A one-dimensional cluster A₂B₂ with contact forces

The real line holds two bosons A of mass 2 and two bosons B of mass 1. H = Σpᵢ²/2mᵢ + Σgᵢⱼδ(xᵢ − xⱼ) over six pairs (ħ = 1), where g(AA) = −2, g(AB) = −3 and g(BB) = 1. Is A₂B₂ stable, and where is the bottom E of its spectrum?

Decimal bounds, including those on the margin of stability, are rounded outwards (lower ones down, upper ones up). Percentages come from the printed bounds.

A pair of reduced mass μ has the cusp exp(−κ|x|), with κ = −μg: κ(AA) = 2 × 1 = 2, κ(AB) = 3 × 2/3 = 2 and κ(BB) = −1 × 1/2 = −1/2. So A₂ is bound at −½ × 2 × 2 = −2 and AB is bound at −½ × 2 × 3 = −3.

Hall–Post: the internal kinetic energy is the sum of the pairs' relative ones with weights (mᵢ + mⱼ)/6, and each weight divides that pair's energy. Dropping the BB repulsion leaves E ≥ −2/(2/3) − 4 × 3/(1/2) = −27.

Barta: E is at least the least Hψ/ψ of any positive ψ. The product ψ of the six cusps cancels every δ, and decays in each gap at the rate a = Σκ of the pairs spanning it. With vᵢ = −∂ᵢ ln ψ/mᵢ, the four orderings up to reflection have
ordering | a | v | Hψ/ψ = −Σ½mv² | probability
AABB | 6, 8, 7/2 | −3, −1, 9/2, 7/2 | −9 − 1 − 81/8 − 49/8 = −105/4 | 231/953
ABAB | 6, 11/2, 7/2 | −3, 1/2, 1, 7/2 | −9 − 1/8 − 1 − 49/8 = −65/4 | 336/953
ABBA | 6, 11/2, 6 | −3, 1/2, −1/2, 3 | −9 − 1/8 − 1/8 − 9 = −73/4 | 98/953
BAAB | 7/2, 11/2, 7/2 | −7/2, −1, 1, 7/2 | −49/8 − 1 − 1 − 49/8 = −57/4 | 288/953
The least value, in AABB, proves E ≥ −105/4 = −26.2500. The probabilities go as 1/Πa, halved for ABBA and BAAB with no separate mirror image, and averaging gives E ≤ −69665/3812 ≤ −18.2751.

The v need not be a gradient. Squaring ∂ᵢ + mᵢvᵢ proves E ≥ −max Σ½mv² whenever the separation speeds of two neighbours, before and after their exchange, add up to at least −2g: 4 for AA, 6 for AB and −2 for BB. The optimum rounds to this, with v reversed and negated in mirror images.
ordering | v | Σ½mv²
AABB | −2.66, −0.66, 3.81, 2.81 | 18.7173
ABAB | −3.12, −0.21, 1.32, 3.78 | 18.64305
ABBA | −3.04, 0.5, −0.5, 3.04 | 18.7332
BAAB | −4.09, −1, 1, 4.09 | 18.7281
In ABAB, for instance, AB has 2.91 + 3.09 = 6 with BAAB, BA has 1.53 + 4.47 = 6 with AABB and AB has 2.46 + 3.54 = 6 with ABBA. Hence E ≥ −18.7332.

For an upper bound, let the rate in a gap depend freely on the two groups that it separates: a = 6 for A–AB₂, 3.7 for B–A₂B, 7.4 for A₂–B₂ and 5.9 for AB–AB.
ordering | probability | v | Σ½mv² | contacts Σga
AABB | 0.2734 | −3, −0.7, 3.7, 3.7 | 23.18 | −12 − 22.2 + 3.7 = −30.5
ABAB | 0.3429 | −3, 0.1, 1.1, 3.7 | 17.06 | −18 − 17.7 − 11.1 = −46.8
ABBA | 0.1057 | −3, 0.1, −0.1, 3 | 18.01 | −18 + 5.9 − 18 = −30.1
BAAB | 0.2780 | −3.7, −1.1, 1.1, 3.7 | 16.11 | −11.1 − 11.8 − 11.1 = −34
The unrounded entries give E ≤ −18.4503, and sums of 3, 8 and 24 such functions, with identical particles told apart and then symmetrized, give −18.4988, −18.5378 and −18.5515 (0.92 s).

Against E ≤ −18.5515, relative gaps are 46% for Hall–Post, 41% for Barta and 0.79% for the unrounded v, whose bound is −18.6973 (10 ms). Dropping the BB repulsion lowers that to −20.330. Uncertified, the optimum's multipliers (and the trial state) give probability 0.328 (0.345) to ABAB, 0.319 (0.291) to AABB and 0.250 (0.264) to BAAB, the trial state's three likeliest orderings, while ⟨δ⟩ is 3.22 (3.25) for AA, 2.70 (2.68) for AB and 1.47 (1.57) for BB.

The same bound on the fragments gives thresholds of at least −10.7621 for B + A₂B, −6 for AB + AB, at least −5.3373 for A + AB₂ and −2 for A₂ + B₂. So A₂B₂ is stable, by at least 7.7894, or about 42% of |E|.